Ground state of 31 particles with the Coulomb repulsion 1/r in a 3D harmonic trap

31 identical classical particles move in 3 dimensions, each with the energy U = ρ²/2 at distance ρ from the centre. Each of the 465 pairs adds v = 1/r, with r the straight-line distance. Enclose the lowest energy E₀ over all configurations.

Bounds are rounded outwards (lower ones down, upper ones up). Gaps come from the printed bounds, and shares of the gap are rounded so that they add up.

The tangent in r² at r = 3.15 gives v ≥ 0.47619 − 0.015997r² (rounded outwards). As Σ_pairs r² ≤ 31 Σρ², each particle is left with U − 0.495907ρ² ≥ 0, and E₀ ≥ 221.4.

The best of 600 numerical descents (point group C2), with its particles grouped by ρ, and with distances and energies from the unrounded positions:
particles | ρ | nearest r | ΣU | Σv within
4 | 0.99 to 1.01 | 1.625 | 1.995 | 3.680
27 | 2.37 to 2.51 | 1.62 to 1.69 | 80.673 | 117.551
Pairs between rows add 44.105. The total, verified and rounded up, gives E₀ ≤ 248.004.

Let K(x, x′) = Σ_m K_m(ρ, ρ′) P_m(cos γ), with Legendre polynomials of the angle γ at the centre. If each K_m is a positive semidefinite form in a few functions of ρ, then Σ_ij K, with i = j included, is a sum of squares. Subtracting it and sharing the one-body terms among the pairs gives E₀ ≥ 465 min [v − 2K(x, x′) + W(x) + W(x′)] with W = [U − K(x, x)]/30. With functions adapted to the trial configuration above, a semidefinite program picks K at sampled positions, and the minimum is then bounded rigorously on small cells, and far out by the growth of U. Its dual, the relaxed optimum, is a pair distribution that no configuration need have. The table gives its (uncertified) particle count and mean ρ in zones cut midway between the rows above. Gaps are relative to 31a|v′(a)| = 18.9, with a = 1.64 the median nearest distance.
functions for m = 0, 1, … | relaxed optimum | lower bound | gap | seconds
3 1 1 1 | 1.89 at 1.07, 29.11 at 2.15 | 236.8 | 59% | 6.7
4 3 2 2 1 1 | 1.76 at 0.41, 29.24 at 2.34 | 246.43 | 8.3% | 5.5
5 3 3 2 2 2 1 1 | 3.85 at 1.02, 27.15 at 2.43 | 247.645 | 1.9% | 6.2
6 4 4 3 3 2 2 2 1 1 1 | 4.01 at 1.01, 26.99 at 2.44 | 247.890 | 0.60% | 9.9
7 5 5 4 4 3 3 2 2 2 2 1 1 | 4 at 1.01, 27 at 2.44 | 247.908 | 0.51% | 11

A harmonic costs nothing on a thin shell where its own sum vanishes. On the trial's largest row, the unrounded angles give Σ_ij P_m(cos γ) = 0.0008, 0.002, 0.12, 0.04, 0.45, 0.24, 0.75, 5.63, 132.32, 67.63, 3.84, 12.01 for m = 1 to 12. Of the best kernel's gap of 0.096 (with shares from unrounded values), 25% is the trial's Σ_ij K, led by m = 5 (10%), m = 8 (6%) and m = 7 (4%). Passing from sampled positions to whole cells loses 18%, and the rest is pairs above the minimum.

The number n of particles with ρ < 1.6875 is 4 in the trial and 4 in the best kernel's relaxed optimum. Once n is fixed, pairs with two, one or no particles there can have separate minima. For n = 4 a new kernel gives 6 × 0.5331663 + 108 × 0.5330476 + 351 × 0.5331764 ≥ 247.913. One more kernel is made for n = 0 to 3 together and one for n = 5 to 31 together (28 s in all), and each n takes the best bound from any kernel, the earlier ones included:
n | E, at least
0 to 1 | 248.103
2 | 248.043
3 | 247.965
4 | 247.913
5 | 247.953
6 | 248.015
7 to 31 | 248.080
Bounds above 248.004 rule out all but n = 3 to 5 for a ground state. In all, 247.913 ≤ E₀ ≤ 248.004, a gap of 0.48% against the tangent's 141%.